Spectral gap of a quantum graph with seven vertices and 13 wires

The wires are AB, AF, AG, BC, CG, DE, DF of length 1; AD, AE, BE, CF, DG, EF of length 2. The Hamiltonian is −d²/dx², with ψ continuous and outgoing slopes that add up to zero at each vertex, so λ₁ = 0. Bound the gap λ₂. Which wire's length matters most?

Bounds are rounded outwards (lower ones down, upper ones up). Percentages and ratios come from the printed bounds.

No single cut disconnects the graph, so rearrangement compares it with a ring of the same length 19: λ₂ ≥ 4π²/361 ≥ 0.109.

From above, take ψ linear on each wire, with A = 1, B = 6, C = 12, D = −5, E = −9, F = −3, G = 9.

wire | ℓ | ∫ψ′² | ∫ψ | ∫ψ²
AB | 1 | 25 | 7/2 | 43/3
AD | 2 | 18 | −4 | 14
AE | 2 | 50 | −8 | 146/3
AF | 1 | 16 | −1 | 7/3
AG | 1 | 64 | 5 | 91/3
BC | 1 | 36 | 9 | 84
BE | 2 | 225/2 | −3 | 42
CF | 2 | 225/2 | 9 | 78
CG | 1 | 9 | 21/2 | 111
DE | 1 | 16 | −7 | 151/3
DF | 1 | 4 | −4 | 49/3
DG | 2 | 98 | 4 | 122/3
EF | 2 | 18 | −12 | 78
all | 19 | 579 | 2 | 610

With its mean removed, λ₂ ≤ 579/(610 − 2²/19) = 3667/3862 ≤ 0.9496.

On all such functions, ∫ψ′² − 0.93∫ψ² has the diagonal (1.83, 1.26, 1.26, 1.14, 0.33, 1.14, 1.26) and the off-diagonals −1.155 for ℓ = 1 and −0.81 for ℓ = 2. Of its pivots 1.83, 0.531, −1.25, 1.28, 3.24, 2.29, 0.142, one is negative, so these functions' gap exceeds 0.93. The rest of a general ψ vanishes at the vertices, adds its energy without a cross term, and costs at least π²/4. By Cauchy–Schwarz, 1/λ₂ ≤ 1/0.93 + 4/π², so λ₂ ≥ 0.6754. Dividing the wires into equal elements, the same two arguments give:

length | nodes | lower | upper | width/upper | time
1 | 13 | 0.799 | 0.870 | 8.2% | 1 ms
1/2 | 32 | 0.810 | 0.828 | 2.2% | 2 ms
1/4 | 70 | 0.8124 | 0.8167 | 0.53% | 5 ms
1/8 | 146 | 0.8129 | 0.8141 | 0.15% | 20 ms

On a wire of length ℓ, a solution of energy k² is fixed by its end values, which allows an exact count. The number of levels below k² is Σ⌊kℓ/π⌋ plus the number of negative Gaussian pivots of the vertex matrix with diagonal Σ cot kℓ and off-diagonals −1/sin kℓ.

Here every kℓ is below π, so only the pivots count.

k | pivots, A to G | count
0.90176 | 1.90, 0.488, −1.99, 1.21, 3.59, 2.18, 8.9×10⁻⁵ | 1
0.90177 | 1.90, 0.488, −1.99, 1.21, 3.59, 2.18, −0.00011 | 2

The count alone gives 0.813171 ≤ λ₂ ≤ 0.813190, and its lower bound is 7.5 times the first one.

Shortening a wire cannot lower λ₂. Here each in turn loses a length of 1/2.

wire | trial ψ at its vertices | new λ₂ ≥ | new λ₂ ≤ | change of midpoint
BE | 6, −9 | 0.86643 | 0.86645 | +6.5%
CF | 12, −3 | 0.87308 | 0.87309 | +7.4%
DG | −5, 9 | 0.85473 | 0.85474 | +5.1%
AE | 1, −9 | 0.85759 | 0.85760 | +5.5%
AG | 1, 9 | 0.86778 | 0.86779 | +6.7%
AD | 1, −5 | 0.81864 | 0.81865 | +0.67%
BC | 6, 12 | 0.88807 | 0.88809 | +9.2%
EF | −9, −3 | 0.86134 | 0.86135 | +5.9%
AB | 1, 6 | 0.82142 | 0.82143 | +1.0%
AF | 1, −3 | 0.81621 | 0.81622 | +0.37%
DE | −5, −9 | 0.85878 | 0.85880 | +5.6%
CG | 12, 9 | 0.87977 | 0.87978 | +8.2%
DF | −5, −3 | 0.81896 | 0.81897 | +0.71%

Among these, the largest rise is 9.2%, for BC.